Extinction rate of a population with splitting, erosion and death by crowding

Each site of an infinite chain is empty (0) or holds a particle (1). Strings of adjacent sites change as follows:
1 → 0 at rate 1
010 → 101 at rate 1
10 → 00 and 01 → 00 at rate 2 each
111 → 101 at rate 1.5
Bound the gap α above the empty state: the supremum of the rates at which the mean particle number decays exponentially from every finite start.

Bounds are rounded outwards (lower ones down, upper ones up). Percentages come from the printed bounds.

Let [w] count the occurrences of a pattern w, with * for any site, and let a prime denote the expected rate of change. Empty sites can be eliminated, as in [10] = [1] − [11]. Then
[1]′ = −4[1] + 2[11] − 0.5[111]
[11]′ = −6[11] + 2[1*1] − [111] − [1*11] − [11*1] + 2[1111]
[1*1]′ = [1] − 2[11] − 12[1*1] + 7[111] + 2[1**1] + 2[1*11] + 2[11*1] − 5[1111] − [1**11] + [1*111] − [11**1] + [111*1]
[111]′ = −8.5[111] + [1*11] + [11*1] − [1111] − 2[11*11] + 2[11111]

Lower bounds. These equations need not close. It is enough to find a combination F, at least a multiple of the particle number, with F′ ≤ −γF in every finite configuration; then α ≥ γ.
- F = [1] has F′ = −4[1] + 2[11] − 0.5[111]. On the configurations 1, 11, 101, 111, 1001, 1011, 1101, 1111, −F′/F is 4.00, 3.00, 4.00, 2.83, 4.00, 3.33, 3.33, 2.75. In general −F′ − 2.5F = [01] + 0.5[010] ≥ 0, so α ≥ 2.5.
- F = 5[1] + 2[11] has F′ = −20[1] − 2[11] + 4[1*1] − 4.5[111] − 2[1*11] − 2[11*1] + 4[1111]. On the configurations 1, 11, 101, 111, 1001, 1011, 1101, 1111, −F′/F is 4.00, 3.50, 3.60, 3.39, 4.00, 3.53, 3.53, 3.35. In general −F′ − 3.2F = 0.1[11] + 3.5[011] + 2[0010] + 2[0100] ≥ 0, so α ≥ 3.2.
- F = 15[1] + 9[11] + 2[1*1] + [111] = 15[1] + 9[11] + 2[101] + 3[111] has F′ = −58[1] − 28[11] − 6[1*1] − 11[111] + 4[1**1] − 4[1*11] − 4[11*1] + 7[1111] − 2[1**11] + 2[1*111] − 2[11**1] − 2[11*11] + 2[111*1] + 2[11111]. On the configurations 1, 11, 101, 111, 1001, 1011, 1101, 1111, −F′/F is 3.87, 3.69, 3.81, 3.74, 3.73, 3.71, 3.71, 3.73. In general −F′ − 3.6F = 2.8[11] + 0.8[011] + 0.8[101] + 3[0111] + 2[00010] + 2[01000] + 2[01010] + 4[11011] ≥ 0, so α ≥ 3.6.

Upper bounds. Ending the process once its particles span more than 3 sites only speeds the decay. The shapes 1, 11, 101, 111 then have the generator G = [[−6,0,1,0], [6,−6,0,0], [10,0,−12,0], [0,6,2.5,−8.5]]. The vector f = (3, 13, 4, 22) has −Gf = (14, 60, 18, 99) ≤ 4.67f, so α ≤ 4.67. Widths 2, 4, 6, 9, 12 with f optimized give 6.00, 3.99, 3.825, 3.81426, 3.81408 (the last in 3 s).

An F with F′ ≥ −γF likewise gives α ≤ γ. Linear programs over the patterns up to each length, verified in integers, give:
length | α ≥ | α ≤ | seconds
1 | 2.50 | 4.00 | 0.2
2 | 3.20 | 4.00 | 0.2
3 | 3.65 | 3.846 | 0.2
4 | 3.769 | 3.827 | 0.2
5 | 3.803 | 3.81476 | 0.4
6 | 3.8112 | 3.81414 | 0.7
8 | 3.81389 | 3.81409 | 22

So 3.81389 ≤ α ≤ 3.81408, a width of 0.0050% of the upper bound. Counts of single sites reach 66% of the upper bound.